Handy–Bessis bounds for the well 0.1x⁶ + x⁴ + 0.1x³ + 2x²

A particle on the whole line has H = ½p² + V, with V = 0.1x⁶ + x⁴ + 0.1x³ + 2x² and ħ = m = 1. Bound the lowest level, E₀.

Bounds, including derived ones, are rounded outwards (lower ones down, upper ones up). Widths come from the printed numbers.

The lowest state has no node, so μₜ = ∫xᵗψ dx are the moments of a positive measure. For a test function h, (H − E)h = R with
  R = −0.5h″ + (0.1x⁶ + x⁴ + 0.1x³ + 2x² − E)h.
At E = E₀, ∫Rψ dx = 0. Taking h = xᵗ gives
  0.1μₜ₊₆ + μₜ₊₄ + 0.1μₜ₊₃ + 2μₜ₊₂ − Eμₜ − 0.5t(t − 1)μₜ₋₂ = 0
With μ₀ = 1, in terms of E, μ₁, μ₂, μ₃, μ₄ and μ₅,
  μ₆ = 10E − 20μ₂ − μ₃ − 10μ₄
  μ₇ = 10Eμ₁ − 20μ₃ − μ₄ − 10μ₅
  μ₈ = 10 − 100E + 200μ₂ + 10Eμ₂ + 10μ₃ + 80μ₄ − μ₅
  μ₉ = −10E + 30μ₁ − 100Eμ₁ + 20μ₂ + 201μ₃ + 10Eμ₃ + 20μ₄ + 80μ₅

Their Hankel matrix must be positive. For instance,
  μ₄μ₆ − μ₅² = 10Eμ₄ − 20μ₂μ₄ − μ₃μ₄ − 10μ₄² − μ₅² ≥ 0
Where that fails, some h has R > 0, which the integral above forbids at E₀. At E = 0.7,
  h = x⁴ − 3x² + 4
  h″ = 12x² − 6
  R = 0.1x¹⁰ + 0.7x⁸ + 0.1x⁷ − 0.6x⁶ − 0.3x⁵ − 2.7x⁴ + 0.4x³ + 4.1x² + 0.2
R is positive, with minimum 0.20 at x = 0. As h > 0 too, the local energy E + R/h exceeds E, and E₀ > 0.7 (Barta).
At E = 1.3,
  h = x⁶ − 6x⁴ + 14x² − 11.44
  h″ = 30x⁴ − 72x² + 28
  R = 0.1x¹² + 0.4x¹⁰ + 0.1x⁹ − 2.6x⁸ − 0.6x⁷ − 0.444x⁶ + 1.4x⁵ + 9.36x⁴ − 1.144x³ − 5.08x² + 0.872
R is positive, with minimum 0.028 at x ≈ 0.565. Here h changes sign at x ≈ ±1.32. Kept only where h < 0, so that hR < 0, the test function is a trial state of energy below E, so E₀ < 1.3.
The table has the best bounds found as more moments are used, each with an exactly checked h. Diagonalization guides the search for E. The interval's width is relative to the first excitation energy, E₁ − E₀ ≈ 2.54.

moments up to | matrix size | E₀ | width | seconds
x⁶ | 4 | ≥ −0.1 | — | 0.01
x⁸ | 5 | ≥ −0.1 | — | 0.02
x¹⁰ | 6 | ≥ 0.84 | — | 0.02
x¹² | 7 | [0.84, 1.27] | 0.17 | 0.03
x¹⁴ | 8 | [1.140, 1.27] | 0.051 | 0.03
x¹⁶ | 9 | [1.141, 1.1555] | 0.0057 | 0.05
x²⁰ | 11 | [1.1510, 1.1539] | 0.0011 | 0.06
x²⁴ | 13 | [1.151643, 1.15173] | 3.4×10⁻⁵ | 0.1
x²⁸ | 15 | [1.151655, 1.1516725] | 6.9×10⁻⁶ | 0.1
x³² | 17 | [1.15166895, 1.15166951] | 2.2×10⁻⁷ | 0.2

Any positive factor may multiply both the measure and the test function, which changes the recursion. With moments up to x¹⁴, and factors scaled to the diagonalized state's size:

factor | E₀ | width
exp(−0.5x²) | [1.135, 1.1559] | 0.0082
exp(−1.3x²) | [1.15142, 1.1559] | 0.0018
exp(−3x²) | [0.97, 1.199] | 0.090
exp(−0.5x⁴) | ≤ 1.23 | —
exp(−x⁴) | ≤ 1.187 | —
exp(−3x⁴) | ≤ 1.35 | —

With the factor exp(−1.3x²),
  R = −0.5h″ + 2.6xh′ + (0.1x⁶ + x⁴ + 0.1x³ − 1.38x² + 1.3 − E)h
  0.1μₜ₊₆ + μₜ₊₄ + 0.1μₜ₊₃ − 1.38μₜ₊₂ + [1.3(2t + 1) − E]μₜ − 0.5t(t − 1)μₜ₋₂ = 0
At E = 1.135,
  h = x⁶ − 10x⁴ − x³ + 16x² − 1.7x + 98
  h′ = 6x⁵ − 40x³ − 3x² + 32x − 1.7
  h″ = 30x⁴ − 120x² − 6x + 32
  R = 0.1x¹² − 9.78x⁸ − 2.17x⁷ + 55.265x⁶ + 1.28x⁵ − 44.9x⁴ + 4.181x³ + 10.6x² − 1.7005x + 0.17
R is positive, with minimum 0.10 at x ≈ 0.0807. Also h > 0, so E₀ > 1.135.
At E = 1.16,
  h = x⁴ + 0.1x³ − 1.28x² + 0.12x − 8.7
  h′ = 4x³ + 0.3x² − 2.56x + 0.12
  h″ = 12x² + 0.6x − 2.56
  R = 0.1x¹⁰ + 0.01x⁹ + 0.872x⁸ + 0.212x⁷ − 3.52x⁶ − 0.146x⁵ + 3.6184x⁴ − 0.2416x³ − 0.8292x² + 0.0288x + 0.062
R is positive, with minimum 0.0026 at x ≈ 0.419. Here h changes sign at x ≈ −1.95 and 1.87, so E₀ < 1.16.

moments up to | E₀ with this factor | width | seconds
x⁶ | ≥ 0.79 | — | 0.01
x⁸ | [1.07, 1.51] | 0.17 | 0.02
x¹⁰ | [1.07, 1.159] | 0.035 | 0.03
x¹² | [1.139, 1.1560] | 0.0067 | 0.03
x¹⁴ | [1.15142, 1.1559] | 0.0018 | 0.04
x¹⁶ | [1.15147, 1.15206] | 2.3×10⁻⁴ | 0.05
x²⁰ | [1.151658, 1.151689] | 1.2×10⁻⁵ | 0.07
x²⁴ | [1.1516674, 1.15166947] | 8.1×10⁻⁷ | 0.1
x²⁸ | [1.15166920, 1.15166935] | 5.9×10⁻⁸ | 0.1

Perturbation theory about the oscillator 3.38x², whose lowest state is exp(−1.3x²), multiplies that state by 1 + h₁ + h₂ + …, with
  h₁ = (−7800x + 75807x² − 6760x³ − 55575x⁴ − 3380x⁶)/527280
Its partial sums, of the terms as rounded, compare with the best bounds on E₀ as follows.

order | energy term | sum | (sum − nearer bound)/(E₁ − E₀)
0 and 1 | ≈ 1.156230 | 1.156230 | 0.0018
2 | ≈ −0.005615 | 1.150615 | −4.2×10⁻⁴
3 | ≈ 0.002010 | 1.152625 | 3.8×10⁻⁴
4 | ≈ −0.002079 | 1.150546 | −4.4×10⁻⁴
5 | ≈ 0.002843 | 1.153389 | 6.8×10⁻⁴
6 | ≈ −0.005029 | 1.148360 | −0.0013

Let E* be the lowest level for V = 0.1x⁶ + 0.5x⁴ + 0.1x³ + 2x². With test functions exp(−1.3x²) h,
  R = −0.5h″ + 2.6xh′ + (0.1x⁶ + 0.5x⁴ + 0.1x³ − 1.38x² + 1.3 − E)h
  0.1μₜ₊₆ + 0.5μₜ₊₄ + 0.1μₜ₊₃ − 1.38μₜ₊₂ + [1.3(2t + 1) − E]μₜ − 0.5t(t − 1)μₜ₋₂ = 0
  μ₆ = −13 + 10E + 13.8μ₂ − μ₃ − 5μ₄
  μ₇ = −39μ₁ + 10Eμ₁ + 13.8μ₃ − μ₄ − 5μ₅
  μ₈ = 75 − 50E − 134μ₂ + 10Eμ₂ + 5μ₃ + 38.8μ₄ − μ₅
At E = 1.03,
  h = x² + 4
  h′ = 2x
  h″ = 2
  R = 0.1x⁸ + 0.9x⁶ + 0.1x⁵ + 0.62x⁴ + 0.4x³ − 0.05x² + 0.08
R is positive, with minimum 0.064 at x ≈ −0.433. Also h > 0, so E* > 1.03.
At E = 1.12,
  h = x⁴ − 2.4x² + 0.1x − 12
  h′ = 4x³ − 4.8x + 0.1
  h″ = 12x² − 4.8
  R = 0.1x¹⁰ + 0.26x⁸ + 0.11x⁷ − 3.78x⁶ − 0.19x⁵ + 7.902x⁴ − 1.338x³ − 2.352x² + 0.278x + 0.24
R is positive, with minimum 0.023 at x ≈ −0.371. Here h changes sign at x ≈ −2.21 and 2.20, so E* < 1.12.
Moments up to x²⁸ put E* in [1.09230893, 1.09230902], and E* − E₀ in [−0.05936042, −0.05936018].